Delsarte–Yudin bounds for 120 particles on the sphere S¹⁴ with the Gaussian core exp(−4r²)

N = 120 classical particles lie on the unit sphere in ℝ¹⁵, and r is the chord between two. The energy E sums exp(−4r²) over all 7140 pairs, and E₀ is its minimum.

Bounds are rounded outwards (lower ones down, upper ones up). Gaps come from the printed bounds.

With t = x·y = 1 − r²/2, a pair has f(t) = exp(8t − 8). The zonal polynomials of S¹⁴ are P₁ = t, P₂ = (15t² − 1)/14, P₃ = (17t³ − 3t)/14, P₄ = (323t⁴ − 102t² + 3)/224, … By the addition theorem, each structure factor S_k = 1 + (1/60) Σ_pairs P_k(t) is a sum of squares. For h = Σ c_k P_k,
E = 7200 c₀ − 60 h(1) + Σ_pairs (f − h) + 60 Σ_(k≥1) c_k S_k,
so E₀ ≥ 7200 c₀ − 60 h(1) if h ≤ f and c₁, c₂, … ≥ 0.

Where should h touch f? The uniform moments are ⟨t^j⟩ = 0, 1/15, 0, 1/85, … If S₁ to S_m vanished, a particle's 119 partners would have Σ t^j = 120⟨t^j⟩ − 1 = −1, 7, −1, 7/17, … up to j = m. Rule m, the Gauss or Radau quadrature for these sums, puts w partners at each root t of a polynomial. As f's derivatives are nonnegative, its Hermite interpolant there is an h ≤ f. Each has c_k ≥ 0, and proves E₀ ≥ 60 Σ w f. The last column is the rule's own 1 + Σ w P_(m+1)(t), which no real configuration can make negative. All entries are calculated from the unrounded t and w.
m | polynomial | t (w) | f(t) | lower bound | S_(m+1)
1 | 119t + 1 | −0.008 (119) | 0.0003137 | 2.23 | −7.5
2 | (t + 1)(59t − 3) | −1 (6.71), 0.051 (112.29) | 1.125×10⁻⁷, 0.0005039 | 3.39 | −6.9
3 | 52t² + 7t − 3 | −0.317 (45.45), 0.182 (73.55) | 2.662×10⁻⁵, 0.001440 | 6.428 | 0.18
At m = 4 the rule needs w = −0.20 at t = −1. Rule 3 has S₅ = 1.5, S₆ = 1.4, S₇ = 0.76, S₈ = 0.88, S₉ = 1.1, and nothing negative up to k = 16, so by duality those degrees add nothing.

For an explicit h of degree 3, round the nodes to −0.3, −0.3, 0.2, 0.2 (doubled where h is tangent). Calculated unrounded and shown to 7 decimals, f's divided differences are
order 0: 0.0000304, 0.0000304, 0.0016616, 0.0016616
order 1: 0.0002435, 0.0032622, 0.0132925
order 2: 0.0060376, 0.0200604
order 3: 0.0280457
h = 0.0000304 + 0.0002435(t + 0.3) + 0.0060376(t + 0.3)² + 0.0280457(t + 0.3)²(t − 0.2)
= 0.000142 + 0.0030246t + 0.0172558t² + 0.0280457t³
= 0.0012924 + 0.0079739 P₁ + 0.0161055 P₂ + 0.0230964 P₃.
Here f − h = (t + 0.3)²(t − 0.2)² f⁽⁴⁾(ξ)/24 ≥ 0, h(1) = 0.0484682 and E₀ ≥ 6.39.

The best of 507 numerical descents has, numerically, 120 inequivalent sites, with t from −0.588 to 0.324. Its verified energy gives 6.428 ≤ E₀ ≤ 6.977. Relative to the upper bound, the gap is 68% at degree 1, 51% at 2 and 7.9% at 3.

Of the remaining gap of 0.549, Σ (f − h) supplies 94.2% (all shares are uncertified, and from unrounded values). Here the trial's pairs are assigned to the relaxed optimum's nearest shell in t:
r | partners, relaxed | partners, trial | share of gap
1.279 | 73.6 | 72.87 | 59.7%
1.623 | 45.4 | 46.13 | 34.5%
The S_k supply 5.8%. Forbidding P_k at degree 3 adds the last column to the relative gap. A 0 means zero within the solvers' tolerance.
k | c_k | relaxed S_k | trial S_k | share of gap | loss
1 | 0.00748 | 0 | 3.6×10⁻⁵ | under 0.1% | 91%
2 | 0.0152 | 0 | 0.0029 | 0.5% | 60%
3 | 0.0201 | 0 | 0.024 | 5.3% | 43%

No slack term can exceed the gap, so a ground state has every r ≥ 0.35 (by interval bounds on the last f − h; the trial's least is 1.163).